Closed-form bounds for a benzenoid C₃₄H₂₀ hydrocarbon of eight rings in the Hubbard model

The molecule is C₃₄H₂₀, with the SMILES c1ccc2c(c1)ccc1cc3cc4c(ccc5c6ccccc6c6ccccc6c45)cc3cc12. Its 34 carbons, numbered in that order, have one π orbital each, and the 41 bonds are 1–2–3–4–5–6, 7–8–…–30, 31–32–33–34, 1–6, 4–34, 5–7, 9–34, 11–32, 13–30, 14–31, 17–30, 18–23 and 24–29. The Hamiltonian is H = −t Σ hᵢⱼ + U Σ nᵢ↑nᵢ↓, where hᵢⱼ = Σσ (c†ᵢσ cⱼσ + h.c.) hops along a bond. Here t = 1 and U = 12, so energies are in units of t.

We bracket E₀, the lowest energy of this finite lattice model with 34 π electrons, from the bond graph and its spectrum. Working figures are rounded, while bounds come from interval arithmetic.

Bounds are rounded outwards (lower ones down, upper ones up), and working figures to the nearest. Gaps and percentages come from the printed bounds.

The graph is bipartite, with the 17 atoms 1, 3, 5, 8, 10, 12, 14, 16, 18, 20, 22, 24, 26, 28, 30, 32 and 34 on one sublattice and 17 on the other, so by Lieb's theorem the ground state has spin 0. Its adjacency matrix A has no zero eigenvalues, and the eigenvalues are ±x, where y = x² solves y¹⁷ − 41y¹⁶ + 758y¹⁵ − … − 1849 = 0. So x = 2.5942, 2.4689, 2.2419, 1.9711, 1.9592, 1.6718, 1.4859, 1.4435, 1.3117, 1.2933, 1.1970, 1.0474, 0.8885, 0.7775, 0.7102, 0.6429 and 0.3224. Dropping the repulsion gives E₀ ≥ −2Σx ≥ −48.055.

Langer and Mattis's bound splits H − 102 by spin, into two copies of Tσ + 3Σsᵢ(nᵢσ − ½), where Tσ is one spin's hopping and sᵢ = 2nᵢ,−σ − 1 = ±1 is conserved. With s the diagonal matrix of those signs, each is at least −½tr√(A² + 9 − 3(As + sA)). Changing sign on one sublattice reverses only the last term, so by concavity it can be dropped:
E₀ ≥ 102 − tr√(A² + 9) ≈ 102 − 2(3.9661 + 3.8853 + 3.7451 + 3.5896 + 3.5831 + 3.4344 + 3.3478 + 3.3292 + 3.2742 + 3.2669 + 3.2300 + 3.1776 + 3.1288 + 3.0991 + 3.0829 + 3.0681 + 3.0173) = −12.4510, and the certified bound is E₀ ≥ −12.452.

Counting closed walks avoids the eigenvalues. From tr A² = 82, Jensen's inequality gives E₀ ≥ 102 − 34√(41/17 + 9) ≥ −12.857. The graph has 41 bonds, 62 two-bond paths, 95 three-bond paths, 14 three-armed stars and eight 6-cycles, so tr A⁴ = 2×41 + 4×62 = 330 and tr A⁶ = 2×41 + 12×62 + 6×95 + 12×14 + 12×8 = 1660. The Gauss rule with these moments of y = x² has nodes at the roots of 1124y² − 7345y + 6805, 1.1176 and 5.4171, with weights 23.7660 and 10.2340. It can only overestimate √(y + 9), whose fourth derivative is negative, so E₀ ≥ −12.454, which recovers 99.5% of the 0.405 that Jensen lost.

For upper bounds, let the two spins fill the negative levels of −A with opposite staggered potentials ±Δ. At Δ = 5.8, with ω = √(x² + Δ²), each eigenvalue ±x contributes −x²/ω to the hopping energy and Δ/ω to the total staggered moment.

x | eigenvalues | ω | x²/ω | Δ/ω
2.5942 | 2 | 6.3537 | 1.0592 | 0.9129
2.4689 | 2 | 6.3036 | 0.9670 | 0.9201
2.2419 | 2 | 6.2182 | 0.8083 | 0.9327
1.9711 | 2 | 6.1258 | 0.6342 | 0.9468
1.9592 | 2 | 6.1220 | 0.6270 | 0.9474
1.6718 | 2 | 6.0361 | 0.4630 | 0.9609
1.4859 | 2 | 5.9873 | 0.3688 | 0.9687
1.4435 | 2 | 5.9769 | 0.3486 | 0.9704
1.3117 | 2 | 5.9465 | 0.2893 | 0.9754
1.2933 | 2 | 5.9424 | 0.2815 | 0.9760
1.1970 | 2 | 5.9222 | 0.2419 | 0.9794
1.0474 | 2 | 5.8938 | 0.1861 | 0.9841
0.8885 | 2 | 5.8677 | 0.1345 | 0.9885
0.7775 | 2 | 5.8519 | 0.1033 | 0.9911
0.7102 | 2 | 5.8433 | 0.0863 | 0.9926
0.6429 | 2 | 5.8355 | 0.0708 | 0.9939
0.3224 | 2 | 5.8090 | 0.0179 | 0.9985

The hopping energy is −13.3754, and the moment per atom is m = 0.96702. Each atom's double occupancy is (1 − mᵢ²)/4, and uneven moments only lower the total, so this spin-density wave's repulsion is at most 102(1 − m²) ≈ 6.6170, and E₀ ≤ −6.758. A self-consistent unrestricted determinant reaches −6.762.

A product of singlets puts the six-electron ground state on the hexagons {1, 2, 3, 4, 5, 6}, {9, 10, 11, 32, 33, 34}, {13, 14, 15, 16, 17, 30}, {18, 19, 20, 21, 22, 23} and {24, 25, 26, 27, 28, 29} (at most −1.3998 each) and the two-electron one on 7–8 (6 − √40 = −0.3246), and leaves one electron on each of atoms 12 and 31. The other 10 bonds average to zero, so E₀ ≤ −7.323.

With the product of singlets, −12.452 ≤ E₀ ≤ −7.323, a gap of 70% of that state's binding energy from separate atoms. Redoing the closed-form constructions at other U, with Δ retuned (to 0, the free determinant, for U ≤ 2), gives:

U | E₀ ≥ | ≤ spin-density wave | ≤ product of singlets | gap to the best of these
0.5 | −44.053 | −43.804 | −38.141 | 0.57%
1 | −40.521 | −39.554 | −34.567 | 2.4%
2 | −34.648 | −31.054 | −28.283 | 12%
4 | −26.333 | −18.773 | −19.171 | 37%
8 | −17.151 | −10.004 | −10.712 | 60%
16 | −9.690 | −5.092 | −5.547 | 75%